The transverse-field Ising model on an open chain of 10, at Γ = 2

With Pauli matrices on 10 sites, H = C − Γ Σ Xᵢ and C = Σ J ZᵢZⱼ over 9 bonds:
J = 1 on 1–2, 2–3, 3–4, 4–5, 5–6, 6–7, 7–8, 8–9, 9–10
Bound the lowest energy E₀.

Bounds are rounded outwards (lower ones down, upper ones up), and the values g(b) are rounded down before they are summed. Errors come from the printed bounds.

C is least, −9, in 2 configurations, such as {1,3,5,7,9} down. So −9 − 10×2 = −29 ≤ E₀ ≤ −20, the energy with every X = 1. Give each site half of its bonds' energy, of size at most ½Σ|J|. Xᵢ anticommutes with that, so E₀ ≥ −2×√(2² + 0.5²) − 8×√(2² + 1²) ≥ −22.012.

No off-diagonal element is positive, so E₀ ≥ min Hψ/ψ over configurations, for any ψ > 0 (Barta). Take ψ = r^(C/2) with r = 0.786. If flipping site i raises C by 2bᵢ, then Hψ/ψ = Σ g(bᵢ) with g(b) = −b/2 − 2×0.786ᵇ, which is at least −2.236 at b = 2, −2.072 at 1, −2 at 0, −2.045 at −1, −2.238 at −2. The worst configuration at each value of C:
C | configurations | down spins of the worst | Hψ/ψ
−9 | 2 | {1,3,5,7,9} | 8g(2) + 2g(1) ≥ −22.032
−7 | 18 | {2,4,6,8} | 7g(2) + g(1) + g(0) + g(−1) ≥ −21.769
−5 | 72 | {1,3,5,7} | 6g(2) + g(1) + g(0) + g(−1) + g(−2) ≥ −21.771
−3 | 168 | {2,4,6} | 5g(2) + g(1) + g(0) + g(−1) + 2g(−2) ≥ −21.773
−1 | 252 | {1,3,5} | 4g(2) + g(1) + g(0) + g(−1) + 3g(−2) ≥ −21.775
1 | 252 | {2,4} | 3g(2) + g(1) + g(0) + g(−1) + 4g(−2) ≥ −21.777
3 | 168 | {1,3} | 2g(2) + g(1) + g(0) + g(−1) + 5g(−2) ≥ −21.779
5 | 72 | {2} | g(2) + g(1) + g(0) + g(−1) + 6g(−2) ≥ −21.781
7 | 18 | {1} | g(1) + g(0) + g(−1) + 7g(−2) ≥ −21.783
9 | 2 | {} | 2g(−1) + 8g(−2) ≥ −21.994
So Barta's bound is E₀ ≥ −22.032.

The eigenvector certifies −21.13932 ≤ E₀ ≤ −21.13931. It has mean X ≈ 0.94, and weight ≈ 0.018 on the 2 minima of C. Optimized Barta and Rayleigh bounds, with sizes counted after symmetry, and errors from that upper end relative to the 1.13931 that it gains below −20:
  log ψ ∝ C (1 parameter): −22.017 (77%) and −21.122 (1.5%)
  a weight per bond (5 parameters): −21.992 (75%) and −21.123 (1.4%)
  + ZᵢZⱼ at distance 2 (9 parameters): −21.325 (16%) and −21.13838 (0.082%)
  + all ZᵢZⱼ (25 parameters, 0.1 s): −21.173 (3.0%) and −21.13928 (<0.01%)
Minimizing ⟨H⟩ subject only to ⟨O†O⟩ ≥ 0 needs no enumeration. It gives −21.174 (3.0%; 80 moments) with O spanned by 1 and single Paulis, −21.174 (3.0%; 132 moments) with bond ZZ too and −21.13963 (0.028%; 616 moments, 0.2 s) with all bond strings.

The two simple lower bounds at other fields, each retuned:
Γ | anticommutation ≥ | r | Barta ≥ | E₀ ≤
0.25 | −9.37 | 0.344 | −9.41 | −9.18
1 | −13.55 | 0.642 | −13.59 | −12.38
3 | −31.39 | 0.849 | −31.40 | −30.75
10 | −100.43 | 0.9513 | −100.43 | −100.22